Magnetization steps of spins 1/2 on a polyhedron of 16 triangles and 6 quadrilaterals

All 16 sites have spin s = 1/2. H = Σ J Sᵢ·Sⱼ over 36 bonds:
J = 1 on the path 1–2–…–16, 1–4, 1–8, 2–4, 2–8, 2–9, 3–10, 3–11, 4–6, 4–7, 5–11, 6–11, 6–14, 7–15, 8–15, 8–16, 9–13, 10–12, 10–13, 11–14, 13–15, 13–16
Bound the lowest energy E(S) of each total spin. With M the total Sᶻ, which M are provably the ground state's in H − hM?

Bounds on E(S) are rounded outwards (lower ones down, upper ones up). Gaps, steps and percentages come from the printed numbers.

The polarized state has E(8) = 36×0.25 = 9. A magnon Σ uᵢS⁻ᵢ lowers this by ε if εuᵢ = Σⱼ J sⱼ(uᵢ − uⱼ). Here Σⱼ J sⱼ is 1.5 on {1,5,12,16}, 2.5 on {2,6,10,15}, 2 on {3,7,9,14} and 3 on {4,8,11,13}, which leads to ε(ε − 1)(ε − 3)(ε − 4)(ε² − 5ε + 11/2)²(ε⁴ − 9ε³ + 28ε² − 35ε + 57/4)² = 0. The largest ε is 4. Magnons are bosons whose hard cores and SᶻSᶻ repulsion (J > 0) only raise the energy, so E(8 − k) ≥ 9 − 4k, and ε is the saturation field. A mode with this ε has u = 1 on {1,2,3,5,6,7,9,10,12,14,15,16} and −3 on {4,8,11,13}.

For S = 4, split H − (48/13)M into solvable pieces and their symmetry images, whose minima add up to a lower bound. S(A) sums the spins on the sites A, and a ⊗ b → c gives the sizes of two spins and of their sum. M′ is a piece's own M:
  (3/13) S₁·S₂ − (3/13)M′ is least at 1/2 ⊗ 1/2 → 0: (3/13)×(−3/4) − (3/13)×0 = −9/52; likewise S₅·S₆, S₁₀·S₁₂ and S₁₅·S₁₆
  (2/13) S₂·S(1,3) − (3/13)M′ is least at 1/2 ⊗ 1 → 1/2: (2/13)×(−1) − (3/13)×(1/2) = −7/26 [8 images]
  (2/13) S₄·S(1,5) − (3/13)M′ is least at 1/2 ⊗ 1 → 1/2: (2/13)×(−1) − (3/13)×(1/2) = −7/26; likewise S₈·S(1,16), S₁₁·S(5,12) and S₁₃·S(12,16)
  (3/13) S₄·S(1,3,5) − (6/13)M′ is least at 1/2 ⊗ 3/2 → 1: (3/13)×(−5/4) − (6/13)×1 = −3/4 [8 images]
  (2/13) S₄·S(1,2,3,5,6,7) is least at 1/2 ⊗ 3 → 5/2: (2/13)×(−2) = −4/13 [4 images]
  (3/26) S(1,2,4)² − (9/26)M′ is least at spin 1/2: (3/26)×(3/4) − (9/26)×(1/2) = −9/104 [8 images]
  (4/13) S(2,3,4)² − (12/13)M′ is least at spin 1/2: (4/13)×(3/4) − (12/13)×(1/2) = −3/13 [8 images]
  (3/13) S(2,10)·S(3,9) − (6/13)M′ is least at 1 ⊗ 1 → 1: (3/13)×(−1) − (6/13)×1 = −9/13; likewise S(6,15)·S(7,14)
Bonds in several pieces get their full J: 3×3/13 + 2×2/13 = 1 on 1–2, 1–4; 8/13 + 3/13 + 2/13 = 1 on 2–3, 2–4, 3–4 (and bonds equivalent by symmetry). The pieces' fields total 4×6/13 + 2×9/26 + 5×3/13 = 48/13 on 1, 5, 12, 16; 2×12/13 + 6/13 + 2×9/26 + 3×3/13 = 48/13 on 2, 6, 10, 15; 2×12/13 + 3×6/13 + 2×3/13 = 48/13 on 3, 7, 9, 14; 2×12/13 + 2×6/13 + 2×9/26 + 3/13 = 48/13 on 4, 8, 11, 13. Subtract the squares' s(s+1) terms, 99/13. The sum is −4×9/52 − 8×7/26 − 4×7/26 − 8×3/4 − 4×4/13 − 8×9/104 − 8×3/13 − 2×9/13 − 99/13 = −295/13, so at M = S, E(S) ≥ −295/13 + (48/13)S.

A moment bound minimizes ⟨H⟩ requiring only ⟨O†O⟩ ≥ 0 for spin polynomials O of a given degree, and that S² acts as S(S+1) in the moments used. From degree 2 it also uses two facts about a sector's lowest state: ⟨[H, Sᵢ·Sⱼ×Sₖ]⟩ = 0, and ⟨[O, [H, O]]⟩ ≥ 0 for O = Σ c Sᵢ·Sⱼ. At S = 4 the sizes are 23 (<0.1 s) and 772 (2 s) moments. Certified bounds on E(S), with the pieces retuned for each S:
S | multiplets | magnons ≥ | pieces ≥ | degree 1 ≥ | degree 2 ≥ | trial ≤
7 | 15 | 5.000 | 4.724 | −7.001 | 4.950 | 5.000
6 | 104 | 1.000 | 0.448 | −10.013 | 1.054 | 1.173
5 | 440 | −3.000 | −3.828 | −11.948 | −2.349 | −2.168
4 | 1260 | −7.000 | −7.924 | −13.435 | −5.125 | −5.069
3 | 2548 | −11.000 | −10.084 | −14.488 | −6.707 | −6.344
2 | 3640 | −15.000 | −10.667 | −15.122 | −7.833 | −7.474
1 | 3432 | −19.000 | −11.000 | −15.349 | −8.534 | −8.100
0 | 1430 | −23.000 | −11.000 | −15.001 | −8.759 | −8.612

Relative to the spectrum's width, about 9 + 8.612 = 17.612, the worst gaps to the trial energies are 82% for magnons (at S = 0), 21% for pieces (at S = 3), 68% for degree 1 (at S = 7) and 2.5% for degree 2 (at S = 1).

M = S is lowest wherever its trial energy − hS is below the lower bound − hS′ of every other spin S′. That proves these steps below saturation:
  M = 0 between h = 0 and −8.534 + 8.612 = 0.078
  M = 4 between h = −5.069 + 6.707 = 1.638 and −2.349 + 5.069 = 2.72
  M = 5 between h = −2.168 + 5.125 = 2.957 and 1.054 + 2.168 = 3.222
  M = 6 between h = 1.173 + 2.349 = 3.522 and 5 − 1.173 = 3.827
  M = 7 between h = 5 − 1.054 = 3.946 and 9 − 5 = 4
The widest of these, at 1/2 of the full M, spans 27% of the saturation field. The table leaves M = 1, 2 and 3 undecided.